Lowest level of a dodecomino with repulsive and attractive walls

· · · A ·
· B C D E
F G H I J
K L · · ·

In the union of these 12 unit squares, a particle has the energy ∫|∇ψ|² + ∮αψ², so that ∂ψ/∂n + αψ = 0 on the boundary. Here α = −2 along the bottom of KL and the top of E; and α = 0.5 on every other wall. Bound the lowest eigenvalue λ, in the continuum, and decide its sign. Also bound s = ∫ψ² over the walls with α = −2, for the normalized ground state.

Bounds are rounded outwards (lower ones down, upper ones up). Gaps and the bounds on s come from the printed numbers.

A constant ψ gives λ ≤ (0.5×15 − 2×3)/12 = 1/8. Along a straight run of squares, the energy per unit probability is at least the lowest level of an interval with the same length and end coefficients.

direction | runs | length | α at the ends | level ≥
along x | A | 1 | 0.5, 0.5 | 0.9219
along x | BCDE | 4 | 0.5, 0.5 | 0.1850
along x | FGHIJ | 5 | 0.5, 0.5 | 0.1386
along x | KL | 2 | 0.5, 0.5 | 0.4267
along y | ADI | 3 | 0.5, 0.5 | 0.2644
along y | BGL | 3 | −2, 0.5 | −4.0001
along y | CH | 2 | 0.5, 0.5 | 0.4267
along y | EJ, FK | 2 | −2, 0.5 | −4.0033

No square's two runs are cheaper than F's, so slicing gives λ ≥ −3.8647.

From above, try a piecewise bilinear ψ with these corner values:

 ·  ·  ·  0  0  ·
 ·  0  0  0  0  0
 0  0  0  0  0  0
 2  2  1  0  0  0
15 19 15  ·  ·  ·

Summed over A to L, ∫|∇ψ|² = (0 + 0 + 0 + 0 + 0 + 24 + 16 + 4 + 0 + 0 + 1390 + 1488)/6 = 487 and ∫ψ² = (0 + 0 + 0 + 0 + 0 + 48 + 28 + 4 + 0 + 0 + 3940 + 3822)/36 = 1307/6. The integral of ψ² is 1742/3 where α = −2 and 505/3 where α = 0.5. So λ ≤ −3541/1307 ≤ −2.709.

Hersch's method gives each shared edge its own number p, and adds p∫ψ² over that edge to the energy on one side and −p∫ψ² on the other, which changes nothing in total. Each square then separates into intervals with these Robin coefficients at their ends (α at walls), and λ is at least the lowest square's level. The table gives each interval's two coefficients and its ground state, with rounded constants and coordinates measured within the square, and adds up the exact levels, each rounded down.

square | x ends: ground state | y ends: ground state | level ≥
A | (0.5, 0.5): cos(0.960x − 0.48) | (−2.081, 0.5): cosh(2.12(1−y) + 0.24) | 0.9219 − 4.4881 = −3.5662
B | (0.5, 0.495): cos(0.958x − 0.48) | (−2.08, 0.5): cosh(2.12(1−y) + 0.24) | 0.9177 − 4.4841 = −3.5664
C | (−0.495, 2.013): sin(0.586(1−x) + 0.28) | (−1.933, 0.5): cosh(1.98(1−y) + 0.26) | 0.3435 − 3.9112 = −3.5677
D | (−2.013, −0.19): cosh(2.09(1−x) − 0.091) | (−0.251, 2.081): sin(0.892(1−y) + 0.40) | −4.3620 + 0.7949 = −3.5671
E | (0.19, 0.5): cos(0.796x − 0.23) | (0.309, −2): cosh(2.05y + 0.15) | 0.6328 − 4.2008 = −3.5680
F | (0.5, 0.01): cos(0.662x − 0.65) | (−1.958, 0.5): cosh(2.00(1−y) + 0.26) | 0.4382 − 4.0057 = −3.5675
G | (−0.01, 2.306): sin(1.11(1−x) + 0.45) | (−2.19, 2.08): cosh(2.19(1−y) + 1.8) | 1.2373 − 4.8024 = −3.5651
H | (−2.306, 2.06): cosh(2.31(1−x) + 1.4) | (0.5, 1.933): cos(1.33y − 0.36) | −5.3297 + 1.7651 = −3.5646
I | (−2.06, 1.849): cosh(2.06(1−x) + 1.5) | (0.5, 0.251): cos(0.833y − 0.54) | −4.2587 + 0.6941 = −3.5646
J | (−1.849, 0.5): cosh(1.90(1−x) + 0.27) | (0.5, −0.309): sin(0.185y + 0.35) | −3.6027 + 0.0343 = −3.5684
K | (0.5, 0.007): cos(0.659x − 0.65) | (−2, 1.958): cosh(2.00(1−y) + 2.3) | 0.4347 − 4.0032 = −3.5685
L | (−0.007, 0.5): cos(0.647x + 0.011) | (−2, 2.19): sinh(2.00(1−y) + 1.5) | 0.4186 − 3.9864 = −3.5678

Hence λ ≥ −3.5685, set by K. Subdividing tightens this. Each row below uses the optimal p on its grid for the lower bound, and Rayleigh–Ritz with piecewise biquadratic functions for the upper one. The best trial state's kinetic energy is 4.10. Graded parts grow as 1:3:5:… from both ends.

parts per side | numbers p | functions | lower | upper | gap/kinetic energy | time
1 | 15 | 67 | −3.5681 | −3.5015 | 1.6% | 5 ms
2 equal | 78 | 229 | −3.5666 | −3.5590 | 0.19% | 10 ms
4 graded | 348 | 841 | −3.5654 | −3.5636 | 0.044% | 30 ms
8 graded | 1464 | 3217 | −3.56492 | −3.56465 | 0.0066% | 90 ms
16 graded | 6000 | 12577 | −3.564797 | −3.564744 | 0.0013% | 0.5 s

The attraction pulls λ below zero, which the bilinear trial state is the first to prove.

If α = −2 is changed to β, the old ground state shows that the new level is at most −3.564744 + (β + 2)s.

β | lower | upper | hence
−3 | −8.5713 | −8.5711 | s ≤ 5.01
−2.2 | −4.4068 | −4.4066 | s ≤ 4.22
−1.8 | −2.8026 | −2.8024 | s ≥ 3.81
−1 | −0.55121 | −0.55103 | s ≥ 3.01

The best biquadratic trial state has s = 4.01, with 100.0% along the bottom of KL and <0.1% along the top of E.